Three-spin clusters in a Heisenberg magnet on a graph of seven sites and twelve bonds

Site i has spin sᵢ and spin vector Sᵢ (ħ = 1). Enclose the lowest eigenvalue E₀ of
  (a) H = S₁·S₂ + S₁·S₃ + S₁·S₄ + S₁·S₅ + S₂·S₄ + S₂·S₆ + S₃·S₅ + S₃·S₆ + S₄·S₅ + S₄·S₆ + S₅·S₆ + S₆·S₇, with all spins 1/2
  (b) H = S₁·S₂ + S₁·S₃ + S₁·S₄ + S₁·S₅ + S₂·S₄ + 2S₂·S₆ + S₃·S₅ + 2S₃·S₆ + 2S₄·S₅ + 2S₄·S₆ + 2S₅·S₆ + S₆·S₇, with all spins 1/2

Bounds are rounded outwards (lower ones down, upper ones up). Percentages come from the rounded numbers as printed.

(a) Giving each term its own lowest eigenvalue, E₀ ≥ −9. On the doublets of three spins ½, the swaps 2Sᵢ·Sⱼ + ½ act as reflections in mirrors 60° apart. So a cluster with couplings u, v, w has the levels −(u + v + w)/4 ± R/2, with R² = u² + v² + w² − uv − uw − vw, and a quartet at (u + v + w)/4. Split H into these parts:
  (3/4)S₁·S₂ + (3/4)S₁·S₄ + (3/4)S₂·S₄ has R² = 9/16 + 9/16 + 9/16 − 9/16 − 9/16 − 9/16 = 0, minimum −9/16
  (1/4)S₁·S₂ + (1/4)S₂·S₆ has R² = 1/16 + 1/16 − 1/16 = 1/16, minimum −1/4
  (3/4)S₁·S₃ + (3/4)S₁·S₅ + (3/4)S₃·S₅ has R² = 0, minimum −9/16
  (1/4)S₁·S₃ + (1/4)S₃·S₆ has R² = 1/16, minimum −1/4
  (1/4)S₁·S₄ + (1/4)S₁·S₅ + (1/4)S₄·S₅ has R² = 1/16 + 1/16 + 1/16 − 1/16 − 1/16 − 1/16 = 0, minimum −3/16
  (1/4)S₂·S₄ + (1/4)S₂·S₆ + (1/4)S₄·S₆ has R² = 0, minimum −3/16
  (1/2)S₂·S₆ + (1/2)S₆·S₇ has R² = 1/4 + 1/4 − 1/4 = 1/4, minimum −1/2
  (1/4)S₃·S₅ + (1/4)S₃·S₆ + (1/4)S₅·S₆ has R² = 0, minimum −3/16
  (1/2)S₃·S₆ + (1/2)S₆·S₇ has R² = 1/4, minimum −1/2
  (3/4)S₄·S₅ + (3/4)S₄·S₆ + (3/4)S₅·S₆ has R² = 0, minimum −9/16
The shared terms add up: 3/4 + 1/4 = 1 for S₁·S₂, S₁·S₄, S₂·S₄, S₁·S₃, S₁·S₅, S₃·S₅; 1/4 + 1/4 + 1/2 = 1 for S₂·S₆, S₃·S₆; 1/4 + 3/4 = 1 for S₄·S₅, S₄·S₆, S₅·S₆; 1/2 + 1/2 = 1 for S₆·S₇. So E₀ ≥ −15/4 = −3.75.

For an upper bound, take 4a − 2b − 2c + d, where a = (1,2)(3,6)(4,5), b = (1,4)(2,3)(5,6), c = (1,3)(4,5)(6,7), d = (1,7)(2,6)(4,5) are products of singlets (↑↓ − ↓↑)/√2, with the free spin up. Between two of them, Sᵢ·Sⱼ is −3/4 or 3/4 times the overlap if their bonds link i to j in an odd or even number of steps, and otherwise 0. So
  ⟨a|H|a⟩ = (3/4)(−1 − 1 − 1) = −9/4
  ⟨a|b⟩ = 1/4, ⟨a|H|b⟩ = (3/16)(−1 + 1 − 1 + 1 + 1 + 1 + 1 − 1 − 1 + 1 − 1) = 3/16
  ⟨a|c⟩ = −1/4, ⟨a|H|c⟩ = (−3/16)(−1 − 1 − 1 − 1 − 1 − 1) = 9/8
  ⟨a|d⟩ = 1/4, ⟨a|H|d⟩ = (3/16)(−1 − 1 − 1 − 1 − 1 − 1) = −9/8
  ⟨b|H|b⟩ = (3/4)(−1 − 1) = −3/2
  ⟨b|c⟩ = 1/8, ⟨b|H|c⟩ = (3/32)(1 − 1 − 1 + 1 − 1 − 1 − 1 + 1 − 1 + 1 − 1 − 1) = −3/8
  ⟨b|d⟩ = −1/8, ⟨b|H|d⟩ = (−3/32)(1 − 1 − 1 + 1 − 1 − 1 − 1 + 1 − 1 + 1 − 1 + 1) = 3/16
  ⟨c|H|c⟩ = (3/4)(−1 − 1 − 1) = −9/4
  ⟨c|d⟩ = −1/4, ⟨c|H|d⟩ = (−3/16)(−1 − 1 − 1 − 1 − 1 − 1) = 9/8
  ⟨d|H|d⟩ = (3/4)(−1 − 1) = −3/2
and ⟨H⟩ = [16·(−9/4) − 16·(3/16) − 16·(9/8) + 8·(−9/8) + 4·(−3/2) + 8·(−3/8) − 4·(3/16) + 4·(−9/4) − 4·(9/8) − 3/2]/[16 − 16·(1/4) − 16·(−1/4) + 8·(1/4) + 4 + 8·(1/8) − 4·(−1/8) + 4 − 4·(−1/4) + 1] = −363/118 ≤ −3.0762.

Hence −3.75 ≤ E₀ ≤ −3.0762, a gap of 22% of the trial energy's depth below the spectrum's mean (at 0). Numerically (uncertified) E₀ ≈ −3.1587, so the lower bound has 88% of the slack.

(b) Term by term, E₀ ≥ −51/4. Split H into these parts:
  (1/4)S₁·S₂ + (1/4)S₁·S₄ + (1/4)S₂·S₄ has R² = 0, minimum −3/16
  (3/4)S₁·S₂ + (3/4)S₂·S₆ has R² = 9/16 + 9/16 − 9/16 = 9/16, minimum −3/4
  (1/4)S₁·S₃ + (1/4)S₁·S₅ + (1/4)S₃·S₅ has R² = 0, minimum −3/16
  (3/4)S₁·S₃ + (3/4)S₃·S₆ has R² = 9/16, minimum −3/4
  (3/4)S₁·S₄ + (3/4)S₁·S₅ + (3/4)S₄·S₅ has R² = 0, minimum −9/16
  (3/4)S₂·S₄ + (3/4)S₂·S₆ + (3/4)S₄·S₆ has R² = 0, minimum −9/16
  (1/2)S₂·S₆ + (1/2)S₆·S₇ has R² = 1/4, minimum −1/2
  (3/4)S₃·S₅ + (3/4)S₃·S₆ + (3/4)S₅·S₆ has R² = 0, minimum −9/16
  (1/2)S₃·S₆ + (1/2)S₆·S₇ has R² = 1/4, minimum −1/2
  (5/4)S₄·S₅ + (5/4)S₄·S₆ + (5/4)S₅·S₆ has R² = 25/16 + 25/16 + 25/16 − 25/16 − 25/16 − 25/16 = 0, minimum −15/16
Here 1/4 + 3/4 = 1 for S₁·S₂, S₁·S₄, S₂·S₄, S₁·S₃, S₁·S₅, S₃·S₅; 3/4 + 3/4 + 1/2 = 2 for S₂·S₆, S₃·S₆; 3/4 + 5/4 = 2 for S₄·S₅, S₄·S₆, S₅·S₆; 1/2 + 1/2 = 1 for S₆·S₇. So E₀ ≥ −11/2 = −5.5.

For an upper bound, take 3a + 2b − c, where a = (1,2)(3,6)(4,5), b = (1,3)(2,6)(4,5), c = (1,4)(2,3)(5,6). So
  ⟨a|H|a⟩ = (3/4)(−1 − 2 − 2) = −15/4
  ⟨a|b⟩ = 1/2, ⟨a|H|b⟩ = (3/8)(−1 − 1 − 2 − 2 − 2) = −3
  ⟨a|c⟩ = 1/4, ⟨a|H|c⟩ = (3/16)(−1 + 1 − 1 + 1 + 1 + 2 + 1 − 2 − 2 + 2 − 2) = 0
  ⟨b|H|b⟩ = (3/4)(−1 − 2 − 2) = −15/4
  ⟨b|c⟩ = −1/4, ⟨b|H|c⟩ = (−3/16)(1 − 1 − 1 + 1 − 1 − 2 − 1 + 2 − 2 + 2 − 2) = 3/4
  ⟨c|H|c⟩ = (3/4)(−1 − 2) = −9/4
and ⟨H⟩ = [9·(−15/4) + 12·(−3) + 4·(−15/4) − 4·(3/4) − 9/4]/[9 + 12·(1/2) − 6·(1/4) + 4 − 4·(−1/4) + 1] = −60/13 ≤ −4.6153.

Hence −5.5 ≤ E₀ ≤ −4.6153, a gap of 19% of the trial energy's depth below the spectrum's mean (at 0). Numerically E₀ ≈ −4.7188, so the lower bound has 88% of the slack.